Weighted clusters for the spin-1/2 J–Q model on the diamond-decorated CdSO₄ net, J = (1, 1, 1, 1), Q = 0.5

Spins 1/2 sit on the infinite CdSO₄ net with every bond replaced by a bonded pair of sites, each joined to both its ends. Its 3D cell has ten sites (A1, A2, B1 to B4, C1 to C4), and B1(−1,0,0) is B1 shifted by (−1,0,0) cells. Each cell's 20 bonds form four symmetry classes:
class 1, J₁ = 1: A1–B1, A1–B1(−1,0,0), A1–B2, A1–B2(−1,0,0), A2–B3, A2–B3(0,1,0), A2–B4, A2–B4(0,1,0) (making one-dimensional strands)
class 2, J₂ = 1: B1–B2, B3–B4 (making dimers)
class 3, J₃ = 1: A1–C1, A1–C2, A1–C3(0,0,1), A1–C4(0,0,1), A2–C1, A2–C2, A2–C3, A2–C4 (making one-dimensional strands)
class 4, J₄ = 1: C1–C2, C3–C4 (making dimers)
H = Σ J Sᵢ·Sⱼ − Q Σ R counts each bond once, with Q = 0.5 and ħ = 1. Each cell has a term R on the rings A1–B1–A1(1,0,0)–B2 and A2–B3(0,1,0)–A2(0,1,0)–B4(0,1,0). On a ring 1–2–3–4, R = Π₁₂Π₃₄ + Π₁₄Π₂₃, with the singlet projector Πᵢⱼ = 1/4 − Sᵢ·Sⱼ. Bound the ground-state energy per site, e.

Bounds are rounded outwards (lower ones down, upper ones up), and a tiny safety margin can shift even round values. Gaps and percentages come from the printed numbers.

Let c₁, c₂, c₃, c₄ be the means of ⟨S·S⟩ over each class and r that of ⟨R⟩ over the rings. Then e = 0.8 c₁ + 0.2 c₂ + 0.8 c₃ + 0.2 c₄ − 0.1 r. One bond has S·S = −3/4, 1/4 at total spin 0, 1, with levels −0.75, 0.25. R lies between 0 and 3/2. Term by term, e ≥ −(11/5) × 0.75 = −1.6500.

Any state bounds e from above. These repeat a unit along the given cell vectors, perhaps with commuting or disjoint gates on top, so that interval arithmetic can evaluate them on the infinite lattice.
optimized unit | repeated by | e ≤
ten unentangled spins | (1,0,0) (0,1,0) (0,0,1) | −0.35 + 10⁻⁶
two 10-site clusters | (1,1,0) (1,−1,0) (0,0,1) | −0.4812
two 10-site clusters joined by three 4-site gates | (1,1,0) (1,−1,0) (0,0,1) | −0.4812

For Anderson's cluster bound, spread one cell's total couplings, 8 for c₁, 2 for c₂, 8 for c₃, 2 for c₄ and −1 for r, over the matching terms in a cluster, to make an operator W. Averaged over its symmetry copies, ⟨W⟩ = 10e in the ground state, so e ≥ λ/10 for its lowest eigenvalue λ. The weights can be tuned, and other terms added with weights that cancel over equivalent places, since neither changes that average. These are five of 38 clusters tried with tuned weights, each the best trade-off of bound and simplicity in its size range, except IV, picked as a weaker contrast:
I, a triangle with its seven neighbours: A1, B1, B2, A1(1,0,0), B1(−1,0,0), B2(−1,0,0), C1, C2, C3(0,0,1), C4(0,0,1)
II, A1 with its eight neighbours and two further sites: A1, B1, B2, B1(−1,0,0), B2(−1,0,0), A1(1,0,0), A1(−1,0,0), C1, C2, C3(0,0,1), C4(0,0,1)
III, a triangle with its seven neighbours and three further sites: A1, B1, B2, A1(1,0,0), B1(−1,0,0), B2(−1,0,0), A1(−1,0,0), B1(1,0,0), B2(1,0,0), C1, C2, C3(0,0,1), C4(0,0,1)
IV, A1 with its eight neighbours and four further sites: A1, B1, B2, B1(−1,0,0), B2(−1,0,0), A1(1,0,0), A1(−1,0,0), C1, C2, C3(0,0,1), C4(0,0,1), A2, A2(0,0,1)
V, a triangle with its seven neighbours and six further sites: A1, B1, B2, A1(1,0,0), B1(−1,0,0), B2(−1,0,0), A1(−1,0,0), B1(1,0,0), B2(1,0,0), A1(2,0,0), B1(−2,0,0), B2(−2,0,0), C1, C2, C3(0,0,1), C4(0,0,1)

The table has certified lower bounds on e, with the number of free weights in brackets. The gap is from a row's best bound to the best trial state's energy, relative to 0.4687, that state's depth below the infinite-temperature energy −0.0125.
cluster | sites | bonds by class | equal weights | tuned weights | added pair terms | added four-site terms | gap | seconds
I | 10 | 6+2+4+2 | −0.6167 | −0.4884 (3) | −0.4884 (5) | −0.4871 (50) | 1.3% | 0.6
II | 11 | 8+2+4+2 | −0.5491 | −0.4859 (1) | none free | none free | 1.0% | 0.3
III | 13 | 10+3+4+2 | −0.5560 | −0.4833 (7) | −0.4818 (15) | not run | 0.13% | 2
IV | 13 | 8+2+8+2 | −0.6097 | −0.4859 (2) | none free | none free | 1.0% | 0.9
V | 16 | 14+4+4+2 | −0.5665 | −0.4817 (11) | −0.4817 (31) | not run | 0.11% | 32
On V, tuned weights close 99% of the gap from −0.5665 and added pair terms none.

Number the sites of III from 1 to 13. Each row's terms share its weight evenly.
for | terms | equal weight | mean in a ground state of that W | tuned weight
c₁ | 1–2, 1–3 | 1.6 | −0.235 | 3.57
c₁ | 1–5, 1–6 | 1.6 | −0.235 | 3.17
c₁ | 2–4, 3–4 | 1.6 | −0.494 | 0.78
c₁ | 4–8, 4–9 | 1.6 | 0.000 | 1.22
c₁ | 5–7, 6–7 | 1.6 | −0.494 | −0.74
c₂ | 2–3 | 2/3 | 0.250 | 1.11
c₂ | 5–6 | 2/3 | 0.250 | 0.7
c₂ | 8–9 | 2/3 | −0.750 | 0.19
c₃ | 1–10, 1–11, 1–12, 1–13 | 8 | −0.339 | 8
c₄ | 10–11, 12–13 | 2 | 0.250 | 2
r | 1–2–4–3 | −0.5 | 0.844 | −0.44
r | 7–5–1–6 | −0.5 | 0.844 | −0.56
Equal weights let c₁ be −0.494 on 2–4 but 0.000 on the equivalent 4–8. Tuning gives these two terms the weights 0.39 and 0.61, and both means become −0.365 in a mixture of the tuned W's lowest states. For total Sᶻ = 1/2, 3/2, 5/2, 7/2, 9/2, W's lowest levels are −4.8329, −4.8323, −4.8282, −4.8282, −4.8282, and no other sector goes below the least of them. With these rounded weights, interval Cholesky factorization proves W ≥ −4.8330, so e ≥ −0.4833.

That optimum still tells apart operators that the lattice makes equivalent. Added terms equalize the set below, the best of up to four tried, using two of the eight further free weights.
added terms | mean beforehand | weight
S·S on 1–8, 1–9 | −0.145 | 0.238
S·S on 2–7, 3–7 | −0.239 | −0.178
S·S on 4–5, 4–6 | −0.185 | −0.06
The twelve earlier weights are now 3.264, 3.565, 0.409, 1.157, −0.395, 1.005, 0.723, 0.272, 8, 2, −0.621, −0.379. With this rounding, W ≥ −4.8197, so e ≥ −0.4820, a gain of 0.0013. The table's −0.4818 comes from a separate certificate, with all 15 free weights tuned to seven decimals.

The best lower bound is the table's entry for V with tuned weights, whose certificate isn't printed. So −0.4817 ≤ e ≤ −0.4812. Diagonalizing 20 sites with periods (1,1,0) (1,−1,0) (0,0,1) gives an uncertified −0.4871, which the lower bound rules out for the infinite lattice.

Retuning cluster III, without added terms, at other values of Q gives these bounds, beside some of its uncertified means:
Q | e ≥ | r
−0.1 | −0.4001 | 0.00
0.1 | −0.4163 | 0.81
0.3 | −0.4490 | 0.82
0.7 | −0.5191 | 0.90
0.9 | −0.5554 | 0.91
1.3 | −0.6284 | 0.91
Used as a trial state at another Q, the original ground state has energy e + (−0.2 r)(Q − 0.5), which can't be below that row's bound. Since e ≤ −0.4812, Q = 1.3 gives r ≤ (−0.6284 + 0.4812)/(−0.16) ≤ 0.920 and Q = 0.1 gives r ≥ (−0.4163 + 0.4812)/0.08 ≥ 0.811.